Spin conditions in density-matrix bounds: stannylene (SnH₂) with H1–Sn–H2 at 180°, (6e, 6o)

The model geometry, chosen for the singlet, is C2v, with these bond lengths in Å: each Sn–H 1.78. Angle: H1–Sn–H2 90°. From there the angle H1–Sn–H2 is set to 180°. H is the Coulomb Hamiltonian of 6 electrons in the 6 natural orbitals of a CASSCF/def2-TZVP (core potential on Sn) solution, averaged equally over ³B₁ and ¹A₁, with 9 inner orbitals (4 a₁, 1 a₂, 2 b₁, 2 b₂) kept full. This finite model is defined by its integrals in double precision, and its lower bounds say nothing about the continuum.

Orbitals (C2v labels; main atomic weights):
1 (a₁): σ(Sn–H); Sn 5s 63%, H 1s 35%
2 (b₂): σ(Sn–H); H 1s 56%, Sn 5p 42%
3 (a₁), 4 (b₁): Sn 5pπ
5 (a₁): σ*(Sn–H); H 1s 60%, Sn 5s 32%
6 (b₂): σ*(Sn–H); Sn 5p 54%, H 1s 43%

The determinant Φ with occupations |221100⟩ and unpaired spins up lies at −214.3901 hartree. E is H's lowest triplet eigenvalue, in millihartree (mEh) from there, and −E will be called the correlation energy. How much does each way of imposing the spin tighten the lower bound, and can the bounds order the triplet and the singlet of this H?

Energy bounds are rounded outwards (lower ones down, upper ones up). The gaps and percentages that follow come from the printed numbers.

⟨H⟩ is linear in the one- and two-electron density matrices (the moments), so its minimum under conditions that every state obeys is a lower bound, here certified in interval arithmetic. The minimizing moments are called the optimum. With annihilators a, occupations n = a†a and their total N, ⟨B†B⟩ ≥ 0 for any linear combination B of monomials aa (D), a†a† (Q) or a†a (G). For aaa (T1) or a†aa (T2), the three-electron terms cancel in ⟨B†B + BB†⟩ ≥ 0. T2′ is ⟨B†B + CC†⟩ ≥ 0, where C is of type a†aa and B adds single annihilators to it.

Full CI (51 ³B₁ functions) gives a state Ψ with the leading weights |221100⟩ 0.919, |201120⟩ 0.028, |121110⟩ 0.020, |111111⟩ 0.014, |021120⟩ 0.0049, |220110⟩ 0.0032 and occupations 1.950, 1.919, 0.996, 1.000, 0.110, 0.025. Ψ proves E ≤ −52.686 and is numerically exact, so a lower bound's gap to that is its own slack. The lowest singlet (¹A₁, led by |222000⟩ 0.518, |220200⟩ 0.422) is at most −12.321, the lowest quintet (⁵A₂, led by |211110⟩ 0.939, |121101⟩ 0.032) is at most 122.4 and the lowest septet (⁷B₁, led by |111111⟩ 1.00) is at most 623.3.

With only ⟨X(N − 6)⟩ = 0, for X = 1 or a†a, every spin is admitted. ⟨X(S_z − 1)⟩ = 0 admits every S ≥ 1. ⟨S²⟩ = 2 on spin-averaged moments admits mixtures, such as 2/3 singlet and 1/3 quintet (2/3×0 + 1/3×6 = 2). Those trial states give 2/3×(−12.321) + 1/3×122.4 ≈ 32.6, which is above E, so this mixture does no harm. One can also fix ⟨S²⟩ together with any S_z of the triplet. In the top component, S_z = 1, which is Ψ's and has 4 ↑ and 2 ↓ electrons, ⟨S₋S₊⟩ = 2 − 1×2 = 0, so ⟨XS₊⟩ = 0 as well.

Lower bounds on E, with gaps over the correlation energy:
imposed | moments | DQG | DQG+T1 | DQG+T1+T2′ | seconds | ⟨S²⟩ at DQG
no spin | 135 | −63.17 (20%) | −56.00 (6.3%) | −52.973 (0.54%) | 0.06/0.1/0.3 | 2.03
S², averaged | 135 | −63.11 (20%) | −54.76 (3.9%) | −52.972 (0.54%) | 0.06/0.1/0.3 | 2.00
S_z = 1 alone | 314 | −54.160 (2.8%) | −52.910 (0.43%) | −52.691 (0.0095%) | 0.1/0.2/1.2 | 2.00
S², S_z = 0 | 314 | −59.73 (13%) | −54.232 (2.9%) | −52.839 (0.29%) | 0.1/0.2/1.1 | 2.00
S², S_z = 1, S₊ | 314 | −54.085 (2.7%) | −52.898 (0.40%) | −52.689 (0.0057%) | 0.1/0.2/1.2 | 2.00

The top component closes 87% of the averaged DQG gap.

Even in the top component, the DQG optimum violates T1, for example on orbitals 1, 2 [σ(Sn–H)] and 5, 6 [σ*(Sn–H)]. Take B₁ = a₆↑a₂↓a₂↑ and B₂ = a₆↑a₅↑a₁↓ (braces are anticommutators).
rounded mean of | Ψ | DQG
{B₁†, B₁} = n₂↑n₂↓n₆↑ + (1−n₂↑)(1−n₂↓)(1−n₆↑) = 1 − n₂↑ − n₂↓ − n₆↑ + n₂↑n₂↓ + n₂↑n₆↑ + n₂↓n₆↑ | 0.0299 | 0.0286
{B₂†, B₂} = n₁↓n₅↑n₆↑ + (1−n₁↓)(1−n₅↑)(1−n₆↑) | 0.0065 | 0.0045
{B₁†, B₂} = [n₆↑ + (1−n₆↑)]a†₂↑a†₂↓a₅↑a₁↓ = a†₂↑a†₂↓a₅↑a₁↓ | −0.0132 | −0.0149
In the last column the cross term's size exceeds the Cauchy–Schwarz limit √(0.0286×0.0045) = 0.0113. For B = B₁ + 2B₂, ⟨B†B + BB†⟩ = 0.0286 + 4×0.0045 − 4×0.0149 = −0.0130, against 0.0031 in Ψ. Alone, this 2×2 block gives E ≥ −53.959, closing 9.0% of the gap.

There too, the DQG optimum violates T2, for example on orbitals 4 [Sn 5pπ] and 5 [σ*(Sn–H)]. For B = a†₅↓a₄↓a₄↑, {B†, B} = n₄↑n₄↓(1−n₅↓) + (1−n₄↑)(1−n₄↓)n₅↓ = n₅↓ + n₄↑n₄↓ − n₄↑n₅↓ − n₄↓n₅↓ has the rounded mean 0.0000 in Ψ, but −0.0015 in that optimum. Alone, this inequality gives E ≥ −54.072, closing 0.9% of the gap.

With averaged moments, the DQG optimum violates T1, for example on orbitals 1, 2 [σ(Sn–H)] and 5 [σ*(Sn–H)]. Take B₁ = a₂↓a₂↑a₁↑ and B₂ = a₅↓a₅↑a₁↑.
rounded mean of | averaged Ψ | DQG
{B₁†, B₁} = n₁↑n₂↑n₂↓ + (1−n₁↑)(1−n₂↑)(1−n₂↓) = 1 − n₁↑ − n₂↑ − n₂↓ + n₁↑n₂↑ + n₁↑n₂↓ + n₂↑n₂↓ | 0.934 | 0.943
{B₂†, B₂} = n₁↑n₅↑n₅↓ + (1−n₁↑)(1−n₅↑)(1−n₅↓) | 0.030 | 0.016
{B₁†, B₂} = [n₁↑ + (1−n₁↑)]a†₂↑a†₂↓a₅↓a₅↑ = a†₂↑a†₂↓a₅↓a₅↑ | −0.160 | −0.158
In the last column the cross term's size exceeds the Cauchy–Schwarz limit √(0.943×0.016) = 0.123. For B = B₁ + 5B₂, ⟨B†B + BB†⟩ = 0.943 + 25×0.016 − 10×0.158 = −0.237, against 0.084 in the averaged Ψ.

The singlet is bounded with averaged moments and ⟨S²⟩ = 0. With the top component's bounds and the two trial energies, that encloses its height above the triplet.
conditions | singlet ≥ | at least | at most
DQG | −17.77 | −17.77 − (−52.686) = 34.916 | −12.321 − (−54.085) = 41.764
DQG+T1 | −13.055 | −13.055 − (−52.686) = 39.631 | −12.321 − (−52.898) = 40.577
DQG+T1+T2′ | −12.360 | −12.360 − (−52.686) = 40.326 | −12.321 − (−52.689) = 40.368
DQG proves that the triplet is the lower of the two in these orbitals, and the last rung pins the splitting to a width of 0.042, or 0.10% of the trial energies' difference.